Delsarte–Yudin and Cohn–Woo three-point bounds for 38 axes on ℝP⁶ with the Riesz repulsion 1/√r

N = 38 undirected axes in ℝ⁷ act as classical particles. Two at an angle θ have the distance r = sin θ. The energy E sums 1/√r over all 703 pairs, and E₀ is its minimum.

Bounds are rounded outwards (lower ones down, upper ones up). The percentages that pairs and triples leave or close come from the printed bounds.

With t = cos²θ, a pair has f(t) = 1/(1 − t)^(1/4). The zonal polynomials of ℝP⁶ are P₁ = (7t − 1)/6, P₂ = (33t² − 18t + 1)/16, P₃ = (143t³ − 143t² + 33t − 1)/32, P₄ = (4199t⁴ − 6188t³ + 2730t² − 364t + 7)/384, … By the addition theorem, each structure factor S_k = 1 + (1/19) Σ_pairs P_k(t) is a sum of squares. For h = Σ c_k P_k,
E = 722 c₀ − 19 h(1) + Σ_pairs (f − h) + 19 Σ_(k≥1) c_k S_k,
so E₀ ≥ 722 c₀ − 19 h(1) if h ≤ f and c₁, c₂, … ≥ 0.

Where should h touch f? The uniform moments are ⟨t^j⟩ = 1/7, 1/21, 5/231, … If S₁ to S_m vanished, a particle's 37 partners would have Σ t^j = 38⟨t^j⟩ − 1 = 31/7, 17/21, −41/231, … up to j = m. Rule m, the Gauss or Radau quadrature for these sums, puts w partners at each root t of a polynomial. As f's derivatives are nonnegative, its Hermite interpolant there is an h ≤ f. Each has c_k ≥ 0, and proves E₀ ≥ 19 Σ w f. The last column is the rule's own 1 + Σ w P_(m+1)(t), which no real configuration can make negative. All entries are calculated from the unrounded t and w.
m | polynomial | t (w) | f(t) | lower bound | S_(m+1)
1 | 259t − 31 | 0.120 (37) | 1.032 | 725.76 | −0.58
2 | t(93t − 17) | 0 (12.77), 0.183 (24.23) | 1.000, 1.052 | 726.8264 | 1.5
At m = 3, 165t² + 162t − 23 has a root outside (0, 1). Rule 2 has S₄ = 1.1, S₅ = 0.60, S₆ = 1.4, S₇ = 0.82, S₈ = 1.0, and nothing negative up to k = 14, so by duality those degrees add nothing.

For an explicit h of degree 2, round the nodes to 0, 0.2, 0.2 (doubled where h is tangent). Calculated unrounded and shown to 7 decimals, f's divided differences are
order 0: 1, 1.0573713, 1.0573713
order 1: 0.2868563, 0.3304285
order 2: 0.217861
h = 1 + 0.2868563t + 0.217861t(t − 0.2)
= 1 + 0.2432841t + 0.217861t²
= 1.0451292 + 0.3103863 P₁ + 0.1056296 P₂.
Here f − h = t(t − 0.2)² f⁽³⁾(ξ)/6 ≥ 0, h(1) = 1.4611451 and E₀ ≥ 726.821.

Could real particles follow rule 2? Call its shells A, B. The polynomials ℓ_a = Σ ℓ_ak P_k that are 1 on shell a and 0 on the others are 0.2185 − 4.6891 P₁, 0.7815 + 4.6891 P₁. Sums of their products would be uniform averages, so a pair in shell c, at t, would carry 38 Σ ℓ_ak ℓ_bk P_k(t)/n_k − ℓ_a(1)δ_bc − ℓ_b(1)δ_ac triangles with the other sides a and b, where n_k = 1, 27 counts harmonics. The table uses the unrounded t and ℓ.
ab on c | Gram determinant (best signs) | count
AA on A | 1 | 5.598
AB on A | 0.817 | 6.175
BB on A | 0.634 | 18.051
AA on B | 0.817 | 3.256
AB on B | 0.634 | 9.517
BB on B | 0.608 | 13.71
The counts aren't all integers.

For three distinct particles x, y, z let u = x·y, v = x·z, p = y·z − uv and q = (1 − u²)(1 − v²). The zonal polynomials of the azimuths about x become Q₀ = 1, Q₁ = p, Q₂ = (6p² − q)/5, Q₃ = (8p³ − 3pq)/5, Q₄ = (80p⁴ − 48p²q + 3q²)/35, Q₅ = (24p⁵ − 20p³q + 3pq²)/7, … Averaged over triples, for i, j of the parity of k, M_k[i, j] = 36⟨u^i v^j Q_k⟩ + ⟨u^(i+j) (1 − u²)^k⟩ is positive semidefinite, by the same addition theorem, and the Gram determinant requires q ≥ p². A semidefinite program adds this up to total degree D, and interval arithmetic verifies its bound.
D | moments | nearest shells t (w) with w > 0.06, uncertified | lower bound | seconds
8 | 14 | 0 (12.8), 0.18 (24.2) | no gain | 0.3
12 | 33 | 0 (12.8), 0.18 (24.2) | no gain | 0.2
16 | 63 | 0 (12.8), 0.18 (24.2) | no gain | 0.7
20 | 107 | 0 (12.8), 0.18 (24.2) | no gain | 3.3

The best of 1000 numerical descents has, numerically, 9 kinds of site, with t from 3×10⁻⁵ to 0.257. Its verified energy gives 726.8264 ≤ E₀ ≤ 726.8738. Random positions average 737.01, so the correlation energy (the amount that the upper bound saves) is 10.14. Pairs alone leave 0.47% of the correlation energy. Triples close 0% of that at D = 8, 0% at D = 12, 0% at D = 16 and 0% at D = 20, leaving 0.47%.